Random isotopes in a harmonic square lattice with diagonals: the zero-point energy

Atoms of mass 1 on the infinite square lattice with diagonals (both diagonals of every square are bonds) have one displacement x each. A site has 4 side bonds and 4 diagonal bonds. A bond costs ½K(x_i − x_j)², with K = 1 (side) and 1 (diagonal). Independently, with probability 1/2, each atom has its mass multiplied by 3.
Bound the quantum ground-state energy per atom, e, with ħ = 1.

Bounds and ranges, including those in percent, are rounded outwards (lower ends down, upper ends up). Gaps and other percentages come from the printed bounds.

Let ξ = 1 or 1/3 be the factor on an atom's inverse mass, so that ξ_k = ⟨ξᵏ⟩ = 2/3, 5/9, 14/27, 41/81, 122/243. With D the force-constant matrix in mass-weighted coordinates, e = ½ tr √D per atom. This is 1.379283 to 1.379302 if every ξ = 1, and 0.796329 to 0.796341 if every ξ = 1/3. It is jointly concave in the ξ's and, as a trace norm, jointly convex in their square roots. By Jensen's inequality, the uniform crystal with ξ = 2/3 gives e ≤ 1.12620, and that with ξ = 0.622 ≤ ⟨√ξ⟩² gives e ≥ 1.08779. The latter is also the energy of two pure domains, up to rounding, and in that form e ≥ 1/2 × 1.379283 + 1/2 × 0.796329 ≥ 1.08780.

At most μ₀ = 1 mode per atom can have ω > 0. The moments μ_k = tr Dᵏ per atom are sums over closed walks on the atoms. Staying has the weight 8/m, and stepping along a bond −K/m. Using one atom j times brings a factor ξ_j:
μ₁ = 8ξ₁ = 16/3
μ₂ = 64ξ₂ + 8ξ₁² = 352/9
μ₃ = 512ξ₃ + 192ξ₁ξ₂ − 24ξ₁³ = 8896/27
μ₄ = 4096ξ₄ + 2048ξ₁ξ₃ + 1032ξ₂² − 656ξ₁²ξ₂ + 96ξ₁⁴ = 79832/27
μ₅ = 32768ξ₅ + 20480ξ₁ξ₄ + 20800ξ₂ξ₃ − 5440ξ₁²ξ₃ − 5560ξ₁ξ₂² + 3120ξ₁³ξ₂ − 360ξ₁⁵ = 2221232/81

Now 2e sums ω over the modes, and μ_k sums ω²ᵏ. By Hölder's inequality, e ≤ ½√(μ₀μ₁) ≤ 1.1548 and e ≥ ½√(μ₁³/μ₂) ≥ 0.9847. Polynomials that are nonnegative for ω ≥ 0 and have no odd power beyond ω, summed over the modes, do better:
(ω − 1.5)²(ω − 3)²(ω² + 9ω + 24.75) = ω⁶ − 27ω⁴ + 379.6875ω² − 820.125ω + 501.1875 ≥ 0, so 1640.25e ≤ 501.1875μ₀ + 379.6875μ₁ − 27μ₂ + μ₃, or e ≤ 1.0972.
ω(ω − 2)²(ω − 3)²(31ω³ + 310ω² + 1111ω + 1500) = 31ω⁸ − 842ω⁶ + 8623ω⁴ − 50004ω² + 54000ω ≥ 0, so 108000e ≥ 50004μ₁ − 8623μ₂ + 842μ₃ − 31μ₄, or e ≥ 1.0666.

Such polynomials with n double roots need the moments up to μ_2n, and the best roots are Gauss nodes. The moments are exact, from an expansion in the fluctuations of ξ with the listed number of terms.
n | μ_2n/μ_(2n−1) | terms | e ≥ | e ≤ | gap/upper bound | seconds from n − 1 to n
2 | 8.97 | 654 | 1.0687 | 1.0972 | 2.6% | 0.003
3 | 9.47 | 6144 | 1.0813 | 1.0924 | 1.0% | 0.008
4 | 9.73 | 51544 | 1.0849 | 1.0905 | 0.51% | 0.06
5 | 9.91 | 405654 | 1.08701 | 1.08982 | 0.26% | 0.6
6 | 10.1 | 3106662 | 1.08773 | 1.08954 | 0.17% | 6
The moments haven't caught up with the lower bound from uniform crystals, and 1.08780 ≤ e ≤ 1.08954.

The random mixture lies at most 0.16% above two pure domains. At other probabilities, with n = 5 or the domains for the lower bound:
probability | μ₁ | μ₂ | e ≥ | e ≤ | excess over domains
0.1 | 112/15 | 65.28 | 1.32098 (domains) | 1.32200 | at most 0.077%
0.25 | 20/3 | 166/3 | 1.23354 (domains) | 1.23516 | at most 0.14%
0.75 | 4 | 70/3 | 0.94206 (domains) | 0.94379 | at most 0.19%
0.9 | 3.2 | 14.08 | 0.85462 (domains) | 0.85573 | at most 0.13%